Seven neutrons in the 0j15/2 shell with a delta force: bounds on the lowest I = 5/2 level

Seven neutrons occupy one j = 15/2 orbit, a finite basis of 16 states. In MeV,
H = −2 n₀ − 0.49 n₂ − 0.27 n₄ − 0.18 n₆ − 0.13 n₈ − 0.09 n₁₀ − 0.06 n₁₂ − 0.04 n₁₄,
where n_J counts the pairs of angular momentum J = 0, 2, …, 14. The pair energies are those of an attractive contact force, scaled and rounded. Bound E, the lowest of the 13 levels with total spin I = 5/2.

Bounds are rounded outwards (lower ones down, upper ones up), and the certificate's collected terms down. Gaps and percentages come from the printed numbers.

⟨H⟩ depends only on the mean n_J ≥ 0, so minimizing it under any conditions that every state obeys bounds E from below. There are 7·6/2 = 21 pairs, so E ≥ 21·(−2) = −42. Written as a sum over pairs, I² fixes X = 6 n₂ + 20 n₄ + 42 n₆ + 72 n₈ + 110 n₁₀ + 156 n₁₂ + 210 n₁₄ at I(I + 1) + 7·5·j(j + 1) = 35/4 + 8925/4 = 2240. These sum rules give −21.10, at n₀ = 31/3 and n₁₄ = 32/3.

The square of the rank-k multipole operator (k = 2, …, 15) can't be negative. Recoupled into pairs, it is G_k = 7 + 2 Σ R_k(J) n_J ≥ 0, with R_k(J) = −16{15/2 15/2 J; 15/2 15/2 k} (a 6j symbol). With v particles unpaired (the seniority), the quasi-spin Casimir gives n₀ = (7 − v)(11 − v)/32. The levels divide into 1 with v = 3, 5 with v = 5 and 7 with v = 7, so n₀ ≤ 1.

Of these 15 inequalities the minimum violates eight. Each step imposes the violated one that raises the bound most. Only the closest runners-up are named, and bounds come from the unrounded minima.
1. Imposing n₀ ≤ 1 gives E ≥ −7.13, at n₀ = 1, n₂ = 490/51 and n₁₄ = 530/51. In its place, G₁₅ (which was −14) would give −8.47, G₇ (which was −17) would give −10.75 and G₃ (which was −20) would give −11.34.
2. G₁₅ ≈ 7 − 2 n₀ − 1.3725 n₂ − 0.5635 n₄ − 0.1342 n₆ − 0.0175 n₈ − 0.0011 n₁₀ − 3×10⁻⁵ n₁₂ − 2×10⁻⁷ n₁₄ is −8.19 there. Imposing G₁₅ ≥ 0 gives E ≥ −5.23, at n₀ = 1, n₂ ≈ 2.84, n₆ ≈ 8.22 and n₁₄ ≈ 8.94. In its place, G₃ (which was −15) would give −5.59, G₅ (which was −11) would give −6.42 and G₁₀ (which was −0.36) would give −7.08.
3. G₄ = 7 + (529074 n₀ + 297882 n₂ − 57214 n₄ − 233478 n₆ − 82278 n₈ + 179010 n₁₀ + 85722 n₁₂ − 248430 n₁₄)/264537 is −3.45 there. Imposing G₄ ≥ 0 gives E ≥ −5.22, at n₀ = 1, n₂ ≈ 3.20, n₆ ≈ 3.92, n₈ ≈ 4.70 and n₁₄ ≈ 8.18. In its place, G₇ (which was −3.0) would give −5.22.
4. G₅ = 7 − (25194 n₀ + 9386 n₂ − 8758 n₄ − 7462 n₆ + 6738 n₈ + 4914 n₁₀ − 9438 n₁₂ + 11154 n₁₄)/12597 is −4.82 there. Imposing G₅ ≥ 0 gives E ≥ −5.20, at n₀ = 1, n₂ ≈ 3.03, n₆ ≈ 6.05, n₈ ≈ 1.70, n₁₂ ≈ 1.68 and n₁₄ ≈ 7.54.
5. G₇ ≈ 7 − 2 n₀ + 0.0706 n₂ + 0.7365 n₄ − 0.6279 n₆ + 0.0953 n₈ + 0.3192 n₁₀ − 0.4519 n₁₂ − 0.3395 n₁₄ is −1.74 there. Imposing G₇ ≥ 0 gives E ≥ −5.17, at n₀ = 1, n₂ ≈ 2.617, n₄ ≈ 1.278, n₆ ≈ 4.854, n₈ ≈ 2.087, n₁₂ ≈ 1.479 and n₁₄ ≈ 7.685.
6. G₃ = 7 − (881790 n₀ + 642694 n₂ + 194470 n₄ − 236642 n₆ − 400722 n₈ − 164970 n₁₀ + 294294 n₁₂ + 248430 n₁₄)/440895 is −0.194 there. Imposing G₃ ≥ 0 gives E ≥ −5.16, at n₀ = 1, n₂ ≈ 2.57, n₄ ≈ 1.24, n₆ ≈ 4.83, n₈ ≈ 2.21, n₁₂ ≈ 1.51 and n₁₄ ≈ 7.63.
Now all 15 hold, and G₁₅ is no longer tight. For a certificate, subtract the conditions with rounded multipliers, collect terms, and give all 21 pairs the lowest coefficient:
H ≥ H − 1.321 (1 − n₀) − 0.002591 G₄ − 0.05678 G₅ − 0.02744 G₇ − 0.09511 G₃ − 0.001909 (X − 2240)
≥ 1.6817 − 0.3256 n₀ − 0.3254 n₂ − 0.3254 n₄ − 0.3254 n₆ − 0.3254 n₈ − 0.3240 n₁₀ − 0.3253 n₁₂ − 0.3253 n₁₄
≥ 1.6817 − 21·0.3256 ≥ −5.16.
Leaving out one group at a time, the linear program falls to −7.08 without the odd-rank G_k, to −6.99 without seniority and by just 0.008 (before rounding) without the even-rank G_k.

Trial states in this sector bound E from above. One of greatest G₂, with n_J ≈ 0.15, 1.81, 2.64, 2.93, 2.84, 2.27, 2.87, 5.48, gives E ≤ −3.39. The best I = 5/2 vector in 454 determinants (50 ms), with n_J ≈ 1.00, 0.79, 1.25, 2.86, 4.06, 2.88, 4.32, 3.84, gives E ≤ −4.43. (The state of seniority 3 does as well, to two decimals.) The best vector's excess of 0.73 MeV over −5.16 comes from the certificate's terms (multiplier times value in the unrounded state), led by 0.09511·4.55 for G₃ (59%), 0.05678·3.52 for G₅ (27%) and 0.02744·2.23 for G₇ (8%). The other 6% is rounding and smaller terms.

For O of the form a†a†a† (T1) or a†a†a (T2), the three-body terms of O†O + OO† ≥ 0 cancel, which leaves 40 matrix conditions on the n_J, of size ≤ 8. Step 6 violates 25, above all T2 at rank 9/2. That one implies −36 n₀ + 13 n₂ + 48 n₄ + 17 n₆ + 3 n₈ + 32 n₁₀ + 87 n₁₂ − 70 n₁₄ ≥ 0, where step 6 has −257, and this cut alone gives −5.14. With all 40, a minimum (uncertified) has n_J ≈ 1.00, 2.23, 1.52, 2.63, 2.64, 2.38, 3.20, 5.41.
conditions | E ≥ | gap | time
sum rules | −21.10 | 1023% | <1 ms
linear program | −5.16 | 45% | 1 ms
+ T1 | −5.11 | 42% | 20 ms
+ T2 | −4.95 | 32% | 50 ms
Gaps to the upper bound are shares of the 1.63 MeV of binding below −2.80, the mean energy of all states. So −4.95 ≤ E ≤ −4.43 MeV, with the lower bound from the T2 row, whose own certificate isn't printed.

Nearby spins have these numbers of levels, two lower bounds and upper bound.
I | levels | linear program | + T1, T2 | E ≤
1/2 | 4 | −4.34 | −4.05 | −3.59
3/2 | 10 | −5.16 | −4.95 | −4.41
5/2 | 13 | −5.16 | −4.95 | −4.43
7/2 | 17 | −5.14 | −4.93 | −4.47
9/2 | 21 | −5.12 | −4.92 | −4.51
11/2 | 24 | −5.10 | −4.90 | −4.68
13/2 | 25 | −5.08 | −4.88 | −4.80
15/2 | 29 | −6.21 | −6.12 | −5.99
The ground state lies at or below −5.99. Run on all 31 possible spins, listed or not, the linear program proves that it has I = 15/2, the least bound among the rest being −5.16 at I = 3/2.